A ground-state mean from energy bounds: a compass model on an infinite decorated chain of four sites per cell

Each site has a spin ½ with Pauli matrices X, Y, Z, and a string is a product of these. H is the sum of h over all shifts of the site numbers by multiples of 4. Its ground-state energy is e₀ for each copy of h. Enclose ⟨O⟩ in any ground state that those shifts leave unchanged, for
  (a) h = −Z₁Z₂ − X₂X₃ − X₂X₄ − Y₂Y₅
    O = X₂X₃
  (b) h = −X₁X₂ − X₂X₃ + Y₂Y₄ − Z₂Z₅
    O = X₁X₂
  (c) h = 2X₁X₂ + 2X₂X₃ + 2Z₂Z₄ + 3Y₂Y₅
    O = −X₁X₂ − X₂X₃

Bounds are rounded outwards (lower ones down, upper ones up). Percentages come from the rounded numbers as printed.

(a) For an upper bound, take these blocks side by side (unnormalized, with Z = 1 on ↑), repeated every four sites:
  |↑↑↑⟩ − 4|↑↑↓⟩ + |↑↓↑⟩ − 4|↑↓↓⟩ − |↓↑↑⟩ − 6|↓↑↓⟩ − |↓↓↑⟩ − 6|↓↓↓⟩ on sites 2, 3 and 5, with ⟨X₂⟩ = ⟨X₂X₃⟩ = 23/27, ⟨Z₂⟩ = −10/27, ⟨Z₅⟩ = −25/27, ⟨Y₂Y₅⟩ = 10/27
  |↑⟩ + |↓⟩ on site 4, with ⟨X₄⟩ = 1
A term's mean is the product of its parts' means in the blocks. This gives ⟨h⟩ = −(−25/27)·(−10/27) − 23/27 − 23/27 − 10/27 = −1762/729 ≤ −2.4170.

From here on, consider only states that H's shifts leave unchanged, so that a string and its shifts have the same mean. If K = h + λO has ⟨K⟩ ≥ L in every such state, then in a ground state λ⟨O⟩ is at least L minus the trial energy.

For λ = 1/2, K = −Z₁Z₂ − (1/2)X₂X₃ − X₂X₄ − Y₂Y₅. On any set of mutually anticommuting strings P, Σ⟨P⟩² ≤ 1, because the operator Σ⟨P⟩P has the mean Σ⟨P⟩² and squares to that same number. These inequalities can be added with weights. The weighted sets
  1 × {Z₁Z₂, X₂X₃, Y₂Y₅}
  2 × {Z₁Z₂, X₂X₄, Y₂Y₅}
add up to 3⟨Z₁Z₂⟩² + ⟨X₂X₃⟩² + 2⟨X₂X₄⟩² + 3⟨Y₂Y₅⟩² ≤ 3. By Cauchy–Schwarz, with each squared coupling divided by its coefficient in that sum,
  ⟨K⟩² ≤ 3·(1/3 + (1/4)/1 + 1/2 + 1/3) = 17/4,
so ⟨O⟩ ≥ (−√(17/4) + 2.417)/(1/2) ≥ 0.710.

For λ = −1, K = −Z₁Z₂ − 2X₂X₃ − X₂X₄ − Y₂Y₅. The weighted sets
  2 × {Z₁Z₂, X₂X₃, Y₂Y₅}
  1 × {Z₁Z₂, X₂X₄, Y₂Y₅}
add up to 3⟨Z₁Z₂⟩² + 2⟨X₂X₃⟩² + ⟨X₂X₄⟩² + 3⟨Y₂Y₅⟩² ≤ 3. By Cauchy–Schwarz,
  ⟨K⟩² ≤ 3·(1/3 + 4/2 + 1 + 1/3) = 11,
so ⟨O⟩ ≤ (√11 − 2.417) ≤ 0.900.

Hence 0.710 ≤ ⟨O⟩ ≤ 0.900, which is 9.5% of [−1, 1]. Numerically (uncertified, on a ring of 12 sites) ⟨O⟩ ≈ 0.832.

(b) For an upper bound, take these blocks side by side, repeated every four sites:
  6|↑↑↑⟩ + 4|↑↑↓⟩ + 6|↑↓↑⟩ + 4|↑↓↓⟩ + (4 − 2i)|↓↑↑⟩ + (5 − 3i)|↓↑↓⟩ + (4 − 2i)|↓↓↑⟩ + (5 − 3i)|↓↓↓⟩ on sites 2, 3 and 5, with ⟨X₂⟩ = ⟨X₂X₃⟩ = 44/53, ⟨Y₂⟩ = −24/53, ⟨X₅⟩ = 50/53, ⟨Z₂Z₅⟩ = 17/53
  |↑⟩ + i|↓⟩ on site 4, with ⟨Y₄⟩ = 1
This gives ⟨h⟩ = −(50/53)·(44/53) − 44/53 − 24/53 − 17/53 = −6705/2809 ≤ −2.3869.

For λ = 1, K = −X₂X₃ + Y₂Y₄ − Z₂Z₅. The weighted sets
  1 × {X₂X₃, Y₂Y₄, Z₂Z₅}
add up to ⟨X₂X₃⟩² + ⟨Y₂Y₄⟩² + ⟨Z₂Z₅⟩² ≤ 1. By Cauchy–Schwarz,
  ⟨K⟩² ≤ 1·(1 + 1 + 1) = 3,
so ⟨O⟩ ≥ (−√3 + 2.3869) ≥ 0.654.

For λ = −3/2, K = −(5/2)X₁X₂ − X₂X₃ + Y₂Y₄ − Z₂Z₅. The weighted sets
  5 × {X₁X₂, Y₂Y₄, Z₂Z₅}
  2 × {X₂X₃, Y₂Y₄, Z₂Z₅}
add up to 5⟨X₁X₂⟩² + 2⟨X₂X₃⟩² + 7⟨Y₂Y₄⟩² + 7⟨Z₂Z₅⟩² ≤ 7. By Cauchy–Schwarz,
  ⟨K⟩² ≤ 7·((25/4)/5 + 1/2 + 1/7 + 1/7) = 57/4,
so ⟨O⟩ ≤ (√(57/4) − 2.3869)/(3/2) ≤ 0.926.

Hence 0.654 ≤ ⟨O⟩ ≤ 0.926, which is 14% of [−1, 1]. Numerically ⟨O⟩ ≈ 0.802.

(c) For an upper bound, take these blocks side by side, repeated every four sites:
  2|↑↓↑⟩ + 3|↑↓↓⟩ − 2|↓↓↑⟩ − |↓↓↓⟩ on sites 2, 4 and 5, with ⟨X₂⟩ = −7/9, ⟨X₅⟩ = 8/9, ⟨Y₂Y₅⟩ = ⟨Z₂Z₄⟩ = −4/9
  |↑⟩ + |↓⟩ on site 3, with ⟨X₃⟩ = 1
This gives ⟨h⟩ = 2·(8/9)·(−7/9) + 2·(−7/9) + 2·(−4/9) + 3·(−4/9) = −418/81 ≤ −5.1604.

For λ = 1, K = X₁X₂ + X₂X₃ + 2Z₂Z₄ + 3Y₂Y₅. The weighted sets
  1 × {X₁X₂, Z₂Z₄, Y₂Y₅}
  1 × {X₂X₃, Z₂Z₄, Y₂Y₅}
add up to ⟨X₁X₂⟩² + ⟨X₂X₃⟩² + 2⟨Z₂Z₄⟩² + 2⟨Y₂Y₅⟩² ≤ 2. By Cauchy–Schwarz,
  ⟨K⟩² ≤ 2·(1 + 1 + 4/2 + 9/2) = 17,
so ⟨O⟩ ≥ (−√17 + 5.1604) ≥ 1.037.

For λ = −2, K = 4X₁X₂ + 4X₂X₃ + 2Z₂Z₄ + 3Y₂Y₅. The weighted sets
  1 × {X₁X₂, Z₂Z₄, Y₂Y₅}
  1 × {X₂X₃, Z₂Z₄, Y₂Y₅}
add up to ⟨X₁X₂⟩² + ⟨X₂X₃⟩² + 2⟨Z₂Z₄⟩² + 2⟨Y₂Y₅⟩² ≤ 2. By Cauchy–Schwarz,
  ⟨K⟩² ≤ 2·(16 + 16 + 4/2 + 9/2) = 77,
so ⟨O⟩ ≤ (√77 − 5.1604)/2 ≤ 1.808.

Hence 1.037 ≤ ⟨O⟩ ≤ 1.808, which is 19% of [−2, 2]. Numerically ⟨O⟩ ≈ 1.472.